A one-dimensional mixture of four Bose gases and one Fermi gas with contact repulsion

Spinless particles fill an infinite line, with ħ = 1, total density 1 and pair potentials λc δ(x − x′). We bound the ground-state energy per particle, E, at λ = 0.02, 0.2, 0.5 and 10.

Species | Density | Mass | c with A | c with B | c with C | c with D | c with E
A (boson) | 0.4 | 1 | 6 | 2 | 0 | 4 | 3
B (boson) | 0.3 | 2 | 2 | 4 | 2 | 2 | 4
C (boson) | 0.1 | 1 | 0 | 2 | 6 | 2 | 1
D (boson) | 0.1 | 4 | 4 | 2 | 2 | 4 | 1
E (fermion) | 0.1 | 1 | 3 | 4 | 1 | 1 | –

Bounds on E and e(γ) are rounded outwards (lower ones down, upper ones up). Gaps come from the printed numbers.

A Lieb–Liniger gas of density n, inverse mass μ and coupling g has the energy density μn³e(γ)/2, with γ = g/(μn). Here e rises from γ at weak coupling to π²/3, and is enclosed from its integral equation, at the unrounded γ. The lowest state of any symmetry is bosonic, so this is a lower bound for any set of species that share μ and g. Split H into such pieces, where the μ's of those that hold a species add to at most its 1/mass, and the g's of those that hold a pair to at most its λc. The pieces' energies add to a lower bound. Like fermions never meet, so their coupling counts as ∞.

λ | Piece | n | μ | g | γ | e(γ) ≥ | Energy
0.02 | ABDE | 0.9 | 0.092 | 0.02 | 0.242 | 0.1949 | 0.00654
0.02 | ABE | 0.8 | 0.21 | 0.02 | 0.119 | 0.1025 | 0.00551
0.02 | BCD | 0.5 | 0.053 | 0.0194 | 0.732 | 0.5004 | 0.00166
0.02 | BCE | 0.5 | 0.135 | 0.02 | 0.296 | 0.2334 | 0.00197
0.02 | AD | 0.5 | 0.105 | 0.0406 | 0.773 | 0.5228 | 0.00343
0.02 | AE | 0.5 | 0.13 | 0.02 | 0.308 | 0.2413 | 0.00196
0.02 | BC | 0.4 | 0.01 | 0.00058 | 0.145 | 0.1229 | 0.00004
0.02 | A | 0.4 | 0.463 | 0.0194 | 0.105 | 0.09107 | 0.00135
0.02 | C | 0.1 | 0.802 | 0.08002 | 0.998 | 0.6380 | 0.00026
0.02 | E | 0.1 | 0.433 | ∞ | ∞ | 3.289 | 0.00071
So E ≥ 0.0234. Unused coupling: AD 0.0194, BB 0.00002, BC 0.00002, BD 0.0006, BE 0.02, CD 0.0206.
0.2 | ABDE | 0.9 | 0.14 | 0.2 | 1.59 | 0.8973 | 0.0458
0.2 | ABE | 0.8 | 0.18 | 0.2 | 1.39 | 0.8161 | 0.0376
0.2 | BCD | 0.5 | 0.057 | 0.2 | 7.02 | 2.044 | 0.0073
0.2 | BCE | 0.5 | 0.114 | 0.2 | 3.51 | 1.477 | 0.0105
0.2 | AD | 0.5 | 0.048 | 0.12 | 5.00 | 1.768 | 0.0053
0.2 | AE | 0.5 | 0.23 | 0.2 | 1.74 | 0.9559 | 0.0137
0.2 | A | 0.4 | 0.402 | 0.48 | 2.99 | 1.348 | 0.0173
0.2 | C | 0.1 | 0.829 | 0.8 | 9.65 | 2.285 | 0.0009
0.2 | D | 0.1 | 0.005 | 0.28 | 560 | 3.266 | 8×10⁻⁶
0.2 | E | 0.1 | 0.336 | ∞ | ∞ | 3.289 | 0.0006
So E ≥ 0.139. Unused coupling: AD 0.48, BE 0.2, CD 0.2.
0.5 | ABDE | 0.9 | 0.18 | 0.5 | 3.09 | 1.374 | 0.0901
0.5 | ABE | 0.8 | 0.2 | 0.5 | 3.13 | 1.384 | 0.0709
0.5 | BCD | 0.5 | 0.025 | 0.5 | 40.0 | 2.984 | 0.0047
0.5 | BCE | 0.5 | 0.089 | 0.5 | 11.2 | 2.391 | 0.0133
0.5 | AD | 0.5 | 0.0433 | 0.26 | 12.0 | 2.435 | 0.0066
0.5 | AE | 0.5 | 0.23 | 0.5 | 4.35 | 1.653 | 0.0238
0.5 | A | 0.4 | 0.3467 | 1.24 | 8.94 | 2.229 | 0.0247
0.5 | C | 0.1 | 0.886 | 2 | 22.6 | 2.779 | 0.0012
0.5 | D | 0.1 | 0.0017 | 0.74 | 4350 | 3.286 | 3×10⁻⁶
0.5 | E | 0.1 | 0.301 | ∞ | ∞ | 3.289 | 0.0005
So E ≥ 0.235. Unused coupling: AD 1.24, BE 0.5, CD 0.5.
10 | ABDE | 0.9 | 0.25 | 10 | 44.4 | 3.013 | 0.2746
10 | ABE | 0.8 | 0.25 | 10 | 50.0 | 3.042 | 0.1947
10 | AE | 0.5 | 0.5 | 10 | 40.0 | 2.984 | 0.0933
10 | C | 0.1 | 1 | 60 | 600 | 3.268 | 0.0016
So E ≥ 0.564. Unused coupling: AA 30, AD 30, BB 20, BC 20, BD 10, BE 20, CD 20, CE 10, DD 30.

From above, a group of species shares one Lieb–Liniger wavefunction, with μ averaged over its particles and g over its pairs. Groups that overlap are independent, and add the mean field λc n n′ for each two of their species. Separate domains divide the line; n is then the density inside one, and its energy is weighted by its share.

λ | Group | Domain (share) | n | μ | g | γ | e(γ) ≤ | Energy
0.02 | AD | 1 (1) | 0.5 | 0.85 | 0.1056 | 0.248 | 0.1999 | 0.01062
0.02 | B | 1 (1) | 0.3 | 0.5 | 0.08 | 0.533 | 0.3863 | 0.00261
0.02 | C | 1 (1) | 0.1 | 1 | 0.12 | 1.20 | 0.7334 | 0.00037
0.02 | E | 1 (1) | 0.1 | 1 | ∞ | ∞ | 3.290 | 0.00165
Mean field adds 0.01280, so E ≤ 0.0281.
0.2 | A | 1 (0.75) | 8/15 | 1 | 1.2 | 2.25 | 1.135 | 0.0646
0.2 | B | 1 (0.75) | 0.4 | 0.5 | 0.8 | 4.00 | 1.585 | 0.0190
0.2 | C | 1 (0.75) | 2/15 | 1 | 1.2 | 9.00 | 2.235 | 0.0020
0.2 | D | 2 (0.25) | 0.4 | 0.25 | 0.8 | 8.00 | 2.147 | 0.0043
0.2 | E | 2 (0.25) | 0.4 | 1 | ∞ | ∞ | 3.290 | 0.0263
Mean field adds 0.0880, so E ≤ 0.205.
0.5 | A | 1 (0.79) | 40/79 | 1 | 3 | 5.93 | 1.909 | 0.0979
0.5 | BC | 1 (0.79) | 40/79 | 0.625 | 27/16 | 5.33 | 1.823 | 0.0584
0.5 | D | 2 (0.21) | 10/21 | 0.25 | 2 | 16.8 | 2.636 | 0.0075
0.5 | E | 2 (0.21) | 10/21 | 1 | ∞ | ∞ | 3.290 | 0.0373
Mean field adds 0.1757, so E ≤ 0.377.
10 | A | 1 (0.5) | 0.8 | 1 | 60 | 75.0 | 3.122 | 0.3996
10 | C | 1 (0.5) | 0.2 | 1 | 60 | 300 | 3.247 | 0.0065
10 | B | 2 (0.29) | 30/29 | 0.5 | 40 | 77.3 | 3.127 | 0.2510
10 | D | 3 (0.08) | 1.25 | 0.25 | 40 | 128 | 3.190 | 0.0623
10 | E | 4 (0.13) | 10/13 | 1 | ∞ | ∞ | 3.290 | 0.0973
So E ≤ 0.817.

Method | λ = 0.02 | λ = 0.2 | λ = 0.5 | λ = 10
E ≥, pieces of one species (0.04 s per λ) | 0.0123 | 0.058 | 0.087 | 0.128
E ≥, pieces of up to two species (0.2 s) | 0.0200 | 0.117 | 0.192 | 0.372
E ≥, pieces of up to three species (0.3 s) | 0.0230 | 0.134 | 0.225 | 0.517
E ≥, pieces of up to four species (0.3 s) | 0.0234 | 0.139 | 0.235 | 0.564
E ≥, pieces of up to five species (0.3 s) | 0.0234 | 0.139 | 0.235 | 0.564
E ≤, all independent | 0.0284 | 0.219 | 0.488 | 8.129
E ≤, one group | 1.2749 | 1.275 | 1.275 | 1.275
E ≤, all apart | 0.0682 | 0.348 | 0.587 | 1.146
E ≤, best grouping | 0.0281 | 0.205 | 0.377 | 0.817
best gap/upper bound | 17% | 32% | 38% | 31%